One electron on the bare nuclei of C₄H₆O₃ (SMILES O=COC1COC1)

The 13 nuclei of C₄H₆O₃ are fixed by this idealized Z-matrix, in bohr and degrees:
O1
C2 O1 2.3
O3 C2 2.55 O1 126
C4 O3 2.75 C2 114 O1 −1
C5 C4 2.9 O3 116 C2 169
O6 C5 2.75 C4 92 O3 −126
C7 O6 2.75 C5 90.5 C4 9
H8 C2 2.1 O1 124.5 O3 180
H9 C4 2.05 O3 111 C2 −62
H10 C5 2.05 C4 116 O3 −12
H11 C5 2.05 C4 115 O3 118
H12 C7 2.05 C4 115 O3 −120
H13 C7 2.05 C4 116 O3 10
One nonrelativistic electron in ℝ³ has H = −½Δ − Σ Zᵢ/rᵢ in atomic units. We enclose the deepest levels of this ion, C₄H₆O₃⁵³⁺.

Bounds are rounded outwards (lower ones down, upper ones up). Percentages come from the printed numbers.

Near a nucleus Z, the other 12 attract by Φ + U₁ + U₂ + …, where the multipole Uₗ has the angular mean square (Mₗrˡ)²/(2l+1), so M₁ is the field. Its 1s level should be near e = −Z²/2 − Φ. Distances are shown rounded, but all sums use them unrounded.
O1: Φ = 6/2.3 + 8/4.32 + 6/5.06 + 6/7.93 + 8/8.35 + 6/5.82 + 1/3.90 + 1/5.10 + 1/8.87 + 1/9.18 + 1/5.95 + 1/5.92 ≈ 9.401, so e ≈ −41.401. The fields, 1.1 from C2, 0.43 from O3, 0.23 from C4, 0.18 from C7 and 8 more, combine to M₁ = 2.00; M₂ = 0.558 and M₃ = 0.219.
C2: Φ = 8/2.3 + 8/2.55 + 6/4.45 + 6/7.05 + 8/8.02 + 6/5.87 + 1/2.1 + 1/5.03 + 1/7.54 + 1/8.43 + 1/6.74 + 1/5.82 ≈ 12.081, so e ≈ −30.081. The fields, 1.5 from O1, 1.2 from O3, 0.30 from C4, 0.23 from H8 and 8 more, combine to M₁ = 1.74; M₂ = 0.805 and M₃ = 0.425.
O3: Φ = 8/4.32 + 6/2.55 + 6/2.75 + 6/4.79 + 8/6.27 + 6/4.83 + 1/3.81 + 1/3.98 + 1/5.06 + 1/6.21 + 1/6.27 + 1/5.11 ≈ 11.383, so e ≈ −43.383. The fields, 0.92 from C2, 0.79 from C4, 0.43 from O1, 0.26 from C5 and 8 more, combine to M₁ = 1.63; M₂ = 0.522 and M₃ = 0.225.
C4: Φ = 8/5.06 + 6/4.45 + 8/2.75 + 6/2.9 + 8/4.07 + 6/2.91 + 1/6.27 + 1/2.05 + 1/4.22 + 1/4.20 + 1/4.21 + 1/4.23 ≈ 13.531, so e ≈ −31.531. The fields, 1.1 from O3, 0.71 from C5, 0.71 from C7, 0.48 from O6 and 8 more, combine to M₁ = 1.00; M₂ = 0.451 and M₃ = 0.274.
C5: Φ = 8/7.93 + 6/7.05 + 8/4.79 + 6/2.9 + 8/2.75 + 6/3.91 + 1/8.59 + 1/4.13 + 2×1/2.05 + 1/5.47 + 1/5.21 ≈ 11.753, so e ≈ −29.753. The fields, 1.1 from O6, 0.71 from C4, 0.39 from C7, 0.35 from O3 and 8 more, combine to M₁ = 1.77; M₂ = 0.311 and M₃ = 0.252.
O6: Φ = 8/8.35 + 6/8.02 + 8/6.27 + 6/4.07 + 2×6/2.75 + 1/9.75 + 1/5.30 + 1/3.96 + 1/4.01 + 2×1/3.99 ≈ 10.116, so e ≈ −42.116. The fields, 0.79 from C5, 0.79 from C7, 0.36 from C4, 0.20 from O3 and 8 more, combine to M₁ = 2.03; M₂ = 0.387 and M₃ = 0.151.
C7: Φ = 8/5.82 + 6/5.87 + 8/4.83 + 6/2.91 + 6/3.91 + 8/2.75 + 1/7.74 + 1/4.19 + 1/5.20 + 1/5.49 + 2×1/2.05 ≈ 12.275, so e ≈ −30.275. The fields, 1.1 from O6, 0.71 from C4, 0.39 from C5, 0.34 from O3 and 8 more, combine to M₁ = 1.59; M₂ = 0.325 and M₃ = 0.247.

Cutting space into disjoint balls and their exterior, with Neumann conditions, lowers every level. For a nucleus alone in a ball of radius d, the slopes of hydrogen's regular s and p solutions at Zd give floors, in units of Z²: O (d = 0.7) has its first two levels above −0.503×64 and −0.181×64; C (d = 0.9) has its first two levels above −0.504×36 and −0.183×36; H (d = 0.6) has no level under −2.557. In O3's ball the others attract by at most Σ Z/(distance − 0.7) ≈ 8/3.62 + 6/1.85 + 6/2.05 + 6/4.09 + 8/5.57 + 6/4.13 + 1/3.11 + 1/3.28 + 1/4.36 + 1/5.51 + 1/5.57 + 1/4.41, which rounds up to 14.2. The exterior's potential is harmonic, so it is lowest on some ball's surface. For each ball, here are that attraction, the floors under its first two levels, and the floor under the potential on its surface.
ball | others | first | second | surface
O1 | 11.6 | −43.8 | −23.2 | −23.1
C2 | 17.3 | −35.5 | −23.9 | −24.0
O3 | 14.2 | −46.4 | −25.8 | −25.7
C4 | 18.8 | −37.0 | −25.4 | −25.5
C5 | 16.2 | −34.4 | −22.8 | −22.9
O6 | 12.5 | −44.7 | −24.1 | −24.0
C7 | 16.9 | −35.1 | −23.5 | −23.6
H9 (the worst H) | 15.8 | −18.4 | – | −17.5
So at most 7 levels lie under ρ = −25.8, set by O3's second level, and the ground energy is at least −46.4, against −1458 for the united atom.

With that count, Temple's lower bound lies about σ²/(−25.8 − e) under the energy of a trial function with variance σ². A plain 1s has σ² ≈ M₁²/Z² + 9M₂²/2Z⁴ + 45M₃²/Z⁶. The factor 1 + Σ Uₗ(1/(lZ²) + r/((l+1)Z)), over l ≤ L, cancels those multipoles and gains about 9M₁²/4Z⁴ + 15M₂²/2Z⁶ + 525M₃²/8Z⁸.
O1: σ² ≈ 2.00²/64 + 0.558²/910 + 0.219²/5825 ≈ 0.063, and with every remainder bounded it is at most 0.063, costing 0.063/15.6 = 0.0040. Polarizing gains 0.0022 + 8.9×10⁻⁶ + 1.9×10⁻⁷, and leaves σ² ≤ 0.00052, 5.1×10⁻⁵, 3.9×10⁻⁵ for L = 1, 2, 3.
C2: σ² ≈ 1.74²/36 + 0.805²/288 + 0.425²/1037 ≈ 0.087, and with every remainder bounded it is at most 0.088, costing 0.088/4.28 = 0.021. Polarizing gains 0.0053 + 0.00010 + 7.1×10⁻⁶, and leaves σ² ≤ 0.0029, 0.00056, 0.00030 for L = 1, 2, 3.
O3: σ² ≈ 1.63²/64 + 0.522²/910 + 0.225²/5825 ≈ 0.042, and with every remainder bounded it is at most 0.043, costing 0.043/17.6 = 0.0024. Polarizing gains 0.0015 + 7.8×10⁻⁶ + 2.0×10⁻⁷, and leaves σ² ≤ 0.00033, 2.8×10⁻⁵, 1.7×10⁻⁵ for L = 1, 2, 3.
C4: σ² ≈ 1.00²/36 + 0.451²/288 + 0.274²/1037 ≈ 0.029, and with every remainder bounded it is at most 0.029, costing 0.029/5.73 = 0.0051. Polarizing gains 0.0017 + 3.3×10⁻⁵ + 2.9×10⁻⁶, and leaves σ² ≤ 0.00078, 0.00013, 3.6×10⁻⁵ for L = 1, 2, 3.
C5: σ² ≈ 1.77²/36 + 0.311²/288 + 0.252²/1037 ≈ 0.087, and with every remainder bounded it is at most 0.089, costing 0.089/3.95 = 0.023. Polarizing gains 0.0054 + 1.6×10⁻⁵ + 2.5×10⁻⁶, and leaves σ² ≤ 0.00095, 0.00034, 0.00027 for L = 1, 2, 3.
O6: σ² ≈ 2.03²/64 + 0.387²/910 + 0.151²/5825 ≈ 0.065, and with every remainder bounded it is at most 0.065, costing 0.065/16.3 = 0.0040. Polarizing gains 0.0023 + 4.3×10⁻⁶ + 8.9×10⁻⁸, and leaves σ² ≤ 0.00028, 4.3×10⁻⁵, 3.8×10⁻⁵ for L = 1, 2, 3.
C7: σ² ≈ 1.59²/36 + 0.325²/288 + 0.247²/1037 ≈ 0.071, and with every remainder bounded it is at most 0.072, costing 0.072/4.48 = 0.016. Polarizing gains 0.0044 + 1.7×10⁻⁵ + 2.4×10⁻⁶, and leaves σ² ≤ 0.00078, 0.00026, 0.00018 for L = 1, 2, 3.

Lehmann's method treats the 7 functions together: if (H−λ)(H−ρ) is negative on the span of m of them, m levels lie between λ and ρ. Terms between sites are bounded by Cauchy–Schwarz. This and Ritz's upper bounds take 1.1 s of interval arithmetic. The table has each level's enclosure without polarization, its widths before rounding as L grows, and the best enclosure.
level | near | L=0 | widths at L=1, 2, 3 | best | width/Φ
1 | O3 | [−43.3858, −43.3833] | 2×10⁻⁵, 1×10⁻⁶, 8×10⁻⁷ | [−43.3848188, −43.3848179] | 8×10⁻⁶%
2 | O6 | [−42.1197, −42.1157] | 2×10⁻⁵, 2×10⁻⁶, 2×10⁻⁶ | [−42.118001, −42.117998] | 3×10⁻⁵%
3 | O1 | [−41.4053, −41.4011] | 3×10⁻⁵, 3×10⁻⁶, 2×10⁻⁶ | [−41.403410, −41.403407] | 3×10⁻⁵%
4 | C4 | [−31.5363, −31.5312] | 0.0001, 2×10⁻⁵, 6×10⁻⁶ | [−31.533013, −31.533006] | 5×10⁻⁵%
5 | C7 | [−30.291, −30.274] | 0.0002, 5×10⁻⁵, 4×10⁻⁵ | [−30.27918, −30.27914] | 0.0003%
6 | C2 | [−30.102, −30.081] | 0.0007, 0.0001, 7×10⁻⁵ | [−30.08679, −30.08672] | 0.0006%
7 | C5 | [−29.775, −29.752] | 0.0002, 8×10⁻⁵, 6×10⁻⁵ | [−29.75813, −29.75806] | 0.0006%

The O levels spread over at least 1.98, from O3 up to O1. The C levels spread over at least 1.77, from C4 up to C5. To more digits C5's e is in [−29.7525831, −29.7525830], so level 7 lies between 0.00547 and 0.00555 below it. The balls' −46.4 was 6.9% too low.